The anatomy of a DQG certificate for SbF⁻ at 3.5 Å, (7e, 5o)

The bond is stretched from 2.03 to 3.5 Å. H is the Coulomb Hamiltonian of 7 electrons in the 5 natural orbitals of a ²B₂ CASSCF/def2-SVP (core potential on Sb) solution, with 13 inner orbitals (6 a₁, 1 a₂, 4 b₁, 2 b₂) kept full. This finite model is defined by its integrals in double precision, and its lower bounds say nothing about the continuum.

Orbitals (C2v labels; main atomic weights):
1 (b₂): F 2pπ
2 (a₁): Sb 5sσ
3 (a₁): σ; F 2p 66%, Sb 5p 33%
4 (b₂): Sb 5pπ
5 (a₁): σ*; Sb 5p 64%, F 2p 33%

The determinant Φ with occupations |22210⟩ and unpaired spins up lies at −338.4331 hartree. E is H's lowest doublet eigenvalue, in millihartree (mEh) from there, and −E will be called the correlation energy. Which spin and symmetry blocks of the D, Q and G conditions carry the lower bound, and which squares hold its slack?

Energy bounds are rounded outwards (lower ones down, upper ones up). The gaps and percentages that follow come from the printed numbers, except the channels' shares in Φ and Ψ, which are rounded to add up to 100%.

⟨H⟩ is linear in the one- and two-electron density matrices (the moments), so its minimum under conditions that every state obeys is a lower bound, here certified in interval arithmetic. The minimizing moments are called the optimum. With annihilators a, occupations n = a†a and their total N, ⟨B†B⟩ ≥ 0 for any linear combination B of monomials aa (D), a†a† (Q) or a†a (G). For aaa (T1) or a†aa (T2), the three-electron terms cancel in ⟨B†B + BB†⟩ ≥ 0. T2′ is ⟨B†B + CC†⟩ ≥ 0, where C is of type a†aa and B adds single annihilators to it. The moments are averaged over the doublet (Φ's and Ψ's below, too), and obey the sum rules ⟨S²⟩ = 3/4 and ⟨X(N − 7)⟩ = 0 for X = 1 or a†a. So the 7 electrons form 15/2 singlet and 27/2 triplet pairs, and the 3 holes 3/2 and 3/2. The singlet operators are P(p,q) = (a_p↑a_q↓ + a_q↑a_p↓)/√2, P(p,p) = a_p↑a_p↓ and C(p,q) = (a†_p↑a_q↑ + a†_p↓a_q↓)/√2, and the triplets are represented by R(p,q) = a_p↑a_q↑ and M(p,q) = a†_p↑a_q↓. Each condition thus splits into a singlet and a triplet channel, which are matrices with a row for each operator.

Full CI (20 ²B₂ functions) gives a state Ψ with the leading weights |22210⟩ 0.759, |22012⟩ 0.177, |22111⟩ 0.061, |20212⟩ 0.00077, |12121⟩ 0.00072, |12022⟩ 0.00039 and occupations 1.999, 1.998, 1.583, 1.001, 0.419. Ψ proves E ≤ −109.2542 and is numerically exact, so a lower bound's gap to that is its own slack. DQG gives E ≥ −111.91 in 0.07 s, a gap of 2.6558 mEh, or 2.4% of the correlation energy.

The multipliers found write H − L = Σ w B†B, with L the bound and w ≥ 0 in mEh, up to the sum rules and the spin average. So in Φ the squares add up to −L = 111.91 mEh. These are the largest, with the leading terms of each normalized B (all such details are uncertified).
block | terms of B that annihilate Φ | its other terms | w | ⟨B†B⟩ in Φ | product
Q singlet A₁ | 0.64 P†(3,5) − 0.59 P†(3,3) + 0.38 P†(1,1) + … | −0.28 P†(5,5) | 589 | 0.080 | 47.1
G singlet A₁ | 0.56 C(3,5) − 0.33 C(2,5) − 0.24 C(2,3) + … | 0.48 C(4,4) − 0.33 C(1,1) + 0.28 C(5,3) + 0.25 C(2,2) − 0.16 C(3,3) + … | 322 | 0.079 | 25.4
Q singlet A₁ | 0.92 P†(1,1) − 0.27 P†(3,5) + 0.24 P†(3,3) + … | 0.12 P†(5,5) | 720 | 0.015 | 10.8
G triplet A₁ | 0.56 M(2,2) + 0.49 M(3,5) − 0.44 M(2,5) + … | −0.23 M(5,3) − 0.07 M(4,4) + … | 191 | 0.056 | 10.7
That is 84% of the sum.

In Ψ they add up to the gap, and the bound would be exact if every B annihilated Ψ. These are the largest there.
block | terms of B that annihilate Φ | its other terms | w | ⟨B†B⟩ in Ψ | product
G triplet A₁ | 0.56 M(2,2) + 0.49 M(3,5) − 0.44 M(2,5) + … | −0.23 M(5,3) − 0.07 M(4,4) + … | 191 | 0.0036 | 0.688
D singlet B₂ | 0.89 P(4,5) + … | 0.45 P(3,4) + … | 17.4 | 0.037 | 0.644
G singlet B₂ | 0.66 C(4,5) − 0.58 C(1,3) + 0.33 C(1,5) + … | 0.33 C(4,3) + 0.06 C(5,4) + … | 25.1 | 0.016 | 0.402
G triplet A₁ | 0.82 M(2,5) − 0.50 M(2,3) + 0.24 M(3,5) + … | −0.11 M(5,3) − 0.04 M(4,4) − 0.03 M(5,2) | 267 | 0.0011 | 0.294
That is 76% of the sum.

Each channel's share of those two sums, over all its squares before rounding, and the bound without it:
channel | rows | in Φ | in Ψ | E ≥ without it | factor on the gap
D singlet | 15 | 3% | 25% | −112.08 | ×1.06
D triplet | 10 | < 1% | < 1% | −111.91 | ×1.00
Q singlet | 15 | 56% | 5% | −172.6 | ×23.9
Q triplet | 10 | < 1% | 2% | −128.71 | ×7.33
G singlet | 25 | 26% | 24% | −158.3 | ×18.5
G triplet | 25 | 15% | 44% | −112.73 | ×1.31

Without the Q singlet, the optimum violates Q, for example on orbital 1 [F 2pπ]. For B = a†₁↑a†₁↓, B†B = (1−n₁↑)(1−n₁↓) = 1 − n₁↑ − n₁↓ + n₁↑n₁↓ has the rounded mean 0.000 in Ψ, but −0.104 in that optimum.

Without the G singlet, the optimum violates G, for example on orbitals 1 [F 2pπ], 3 [σ], 4 [Sb 5pπ] and 5 [σ*]. Take B₁ = n₁↑, B₂ = n₄↓ and B₃ = a†₃↓a₅↓.
rounded mean of | Ψ | optimum
B₁†B₁ = n₁↑ | 0.9993 | 0.7709
B₂†B₂ = n₄↓ | 0.5006 | 0.5016
B₃†B₃ = (1−n₃↓)n₅↓ = n₅↓ − n₃↓n₅↓ | 0.1881 | 0.1982
B₁†B₂ = n₁↑n₄↓ | 0.5000 | 0.4824
B₁†B₃ = n₁↑a†₃↓a₅↓ | 0.0003 | 0.1820
B₂†B₃ = n₄↓a†₃↓a₅↓ | 0.0650 | −0.0641
For B = 6B₁ − 7B₂ − 8B₃, the last column gives ⟨B†B⟩ = 36×0.7709 + 49×0.5016 + 64×0.1982 − 84×0.4824 − 96×0.1820 − 112×0.0641 = −0.1572, against 37.7938 in Ψ.

Without the Q triplet, the optimum violates Q, for example on orbitals 3 [σ] and 5 [σ*]. For B = a†₃↑a†₅↑, B†B = (1−n₃↑)(1−n₅↑) = 1 − n₃↑ − n₅↑ + n₃↑n₅↑ has the mean 0.020 in Ψ, but −0.021 in that optimum.

Without the G triplet, the optimum violates G, for example on orbitals 3 [σ], 4 [Sb 5pπ] and 5 [σ*]. Take B₁ = a†₅↑a₃↓, B₂ = a†₄↑a₄↓ and B₃ = a†₃↑a₅↓.
rounded mean of | Ψ | optimum
B₁†B₁ = n₃↓(1−n₅↑) = n₃↓ − n₃↓n₅↑ | 0.780 | 0.802
B₂†B₂ = (1−n₄↑)n₄↓ = n₄↓ − n₄↑n₄↓ | 0.499 | 0.499
B₃†B₃ = (1−n₃↑)n₅↓ = n₅↓ − n₃↑n₅↓ | 0.198 | 0.197
B₁†B₂ = a†₃↓a₅↑a†₄↑a₄↓ = −a†₃↓a†₄↑a₅↑a₄↓ | 0.131 | 0.130
B₁†B₃ = a†₃↓a₅↑a†₃↑a₅↓ = −a†₃↑a†₃↓a₅↓a₅↑ | 0.367 | 0.396
B₂†B₃ = a†₄↓a₄↑a†₃↑a₅↓ = −a†₃↑a†₄↓a₅↓a₄↑ | 0.131 | 0.130
For B = 3B₁ + B₂ − 6B₃, the last column gives ⟨B†B⟩ = 9×0.802 + 0.499 + 36×0.197 + 6×0.130 − 36×0.396 − 12×0.130 = −0.227, against 0.649 in Ψ.

Without the D singlet, the optimum violates D, for example on orbitals 3 [σ], 4 [Sb 5pπ] and 5 [σ*]. Take B₁ = a₃↓a₃↑, B₂ = a₅↓a₅↑ and B₃ = a₄↓a₄↑.
rounded mean of | Ψ | optimum
B₁†B₁ = n₃↑n₃↓ | 0.760 | 0.789
B₂†B₂ = n₅↑n₅↓ | 0.178 | 0.204
B₃†B₃ = n₄↑n₄↓ | 0.001 | 0.005
B₁†B₂ = a†₃↑a†₃↓a₅↓a₅↑ | −0.367 | −0.389
B₁†B₃ = a†₃↑a†₃↓a₄↓a₄↑ | 0.000 | 0.023
B₂†B₃ = a†₅↑a†₅↓a₄↓a₄↑ | 0.000 | −0.047
For B = B₁ + 2B₂ + 2B₃, the last column gives ⟨B†B⟩ = 0.789 + 4×0.204 + 4×0.005 − 4×0.389 + 4×0.023 − 8×0.047 = −0.215, against 0.008 in Ψ.

Dropping a single symmetry block of G gives these lower bounds, and factors on the gap.
symmetry | rows | singlet | triplet
A₁ | 13 | −158.3 (×18.5) | −112.73 (×1.31)
B₂ | 12 | −112.18 (×1.10) | −111.91 (×1.00)

Adding three-index channels to DQG, one at a time:
added | rows | E ≥ | gap closed | seconds
T1 doublet | 40 | −109.627 | 86% | 0.07
T1 quartet | 10 | −111.91 | 0% | 0.05
T2′ doublet | 130 | −109.2545 | 99.99% | 0.3
T2′ quartet | 50 | −109.4322 | 93% | 0.1
all four | 230 | −109.2545 | 99.99% | 0.3